Free energy of the spin-½ Heisenberg ferromagnet on the CdSO₄ net with two types of bond at T = 3

The infinite CdSO₄ net has sites A and B in each cell (x,y,z). With a bare letter meaning cell 0, the bonds of type 1 are the translates of A–A(0,1,0), A–B and B–B(1,0,0); those of type 2 are the translates of A–B(0,0,−1). Each site has Pauli matrices σ = (X, Y, Z), and H is the sum of −σᵢ·σⱼ over bonds of type 1 and −(1/2) σᵢ·σⱼ over bonds of type 2. Bound f = −T ln tr e^(−H/T) per site.

Bounds are rounded outwards (lower ones down, upper ones up). Gaps and their scale Δ come from the printed numbers, and Δ is rounded up.

Cover the lattice with copies of a tile of N sites. The product of their Gibbs states gives Nf ≤ −T ln tr e^(−H_tile/T) + ⟨cut bonds⟩ (Gibbs–Bogoliubov).

The tile 1 = A, 2 = B has these levels.
total spin 0: 3
total spin 1: −1
The trace is 3e^(1/3) + e^(−1) ≈ 4.5547, and the cut bonds average zero, so f ≤ −2.2742.

The tile 1 = A(0,−1,0), 2 = B(−1,0,0), 3 = A, 4 = B, repeated by (2,0,0), (1,1,0) and (0,0,1), has these levels.
total spin 0: 3 − 2√3, 3 + 2√3
total spin 1: 1 − 2√2, 1, 1 + 2√2
total spin 2: −3
The trace is 5e^(1) + 3e^(0.609) + e^(0.155) + 3e^(−1/3) + 3e^(−1.276) + e^(−2.15) ≈ 23.38, so f ≤ −2.3639.

The tile 1 = A(0,−1,0), 2 = A(−1,0,0), 3 = B(−1,0,0), 4 = A, 5 = B, 6 = B(1,0,0), repeated by (3,0,0), (1,1,0) and (0,0,1), has these levels.
total spin 0: 1 − 2√2, 5 − 2√6, 3, 1 + 2√2, 5 + 2√6
total spin 1: −3.325, −2.795, −1.425, 0.022, 1.842, 2.699, 4.280, 6.075, 7.629
total spin 2: −2 − √5, −√13, −1, −2 + √5, √13
total spin 3: −5
With them unrounded, the trace is 7e^(5/3) + 5e^(1.41) + 5e^(1.20) + 3e^(1.11) + 3e^(0.93) + … ≈ 119.51, so f ≤ −2.3917.

These are the bounds from the tiles found to keep the most squared coupling, with times that leave out that search.
N | bonds kept | f ≤ | time
2 | 1 of 4 | −2.2742 | <0.01 s
4 | 3 of 8 | −2.3639 | <0.01 s
6 | 5 of 12 | −2.3917 | 0.01 s
8 | 8 of 16 | −2.4539 | 0.02 s
12 | 13 of 24 | −2.4818 | 1 s

Now order the sites by z, then y, then x, then letter. Give each a shield, a few earlier sites, and let h be its bonds to earlier sites. By strong subadditivity, f is at least the mean over sites of ⟨h⟩ − T[S(site and shield) − S(shield)]. Each term alone is at least −T ln λmax(R), where R is e^(−h/T) traced over the site.
A has the earlier neighbours A(0,−1,0), B(0,0,−1), and R has eigenvalues 2.062, 2.458 (×3). Its shield then grows by B(−1,0,0), B(0,1,−1), B(0,2,−1), A(1,−1,0).
B has the earlier neighbours A, B(−1,0,0), and R has eigenvalues 2.000, 2.773 (×3). Its shield then grows by A(1,−1,0), B(1,0,−1), B(0,−1,0), A(2,−1,0).
So −(3/2) ln(2.458 × 2.773) gives f ≥ −2.88. The Markov entropy decomposition instead minimizes that mean over density matrices that agree wherever their images under H's symmetries overlap, with shields grown to k sites. Its gap to the best tiling's f ≤ −2.4818 is given relative to Δ = 0.636, the most that the best lower bound lets f lie below −T ln 2.
k | unknown averages | f ≥ | gap/Δ | time
2 | 5 | −2.8683 | 61% | 0.2 s
3 | 17 | −2.7722 | 46% | 0.3 s
4 | 53 | −2.7264 | 38% | 0.4 s
5 | 198 | −2.7176 | 37% | 2 s
6 | 732 | −2.7147 | 37% | 13 s

These are some uncertified averages in the density matrices that attain those bounds, with a dash where none of them holds the sites.
average | k = 2 | k = 3 | k = 6
⟨XX⟩ on A, A(0,1,0) | 0.257 | 0.235 | 0.223
⟨XX⟩ on A, B | 0.259 | 0.226 | 0.220
⟨XX⟩ on A, B(0,0,−1) | 0.232 | 0.221 | 0.145
⟨ZZ⟩ on A, B(−1,0,0) | 0.333 | 0.124 | 0.087
⟨ZZ⟩ on A(0,−1,0), B(0,0,−1) | 0.326 | 0.318 | 0.081
⟨ZZ⟩ on A(0,−1,0), B(−1,0,0) | – | 0.113 | 0.038
⟨ZZ⟩ on B(0,0,−1), B(−1,0,0) | – | 0.209 | 0.050
⟨ZZ⟩ on A, A(1,−1,0) | – | 0.167 | 0.043
⟨ZZ⟩ on B(−1,0,0), A(1,−1,0) | – | 0.159 | 0.038

For comparison, the high-temperature series −T ln 2 − (39/16)T⁻¹ + (25/16)T⁻² + (529/128)T⁻³ is no bound. It is set beside the bounds on f here.
T | k = 5 ≥ | tiles ≤ | series
12 | −8.510 | −8.444 | −8.508
6 | −4.521 | −4.395 | −4.503
3 | −2.718 | −2.481 | −2.565
3/2 | −2.053 | −1.636 | −0.746
3/4 | −1.870 | −1.293 | 8.804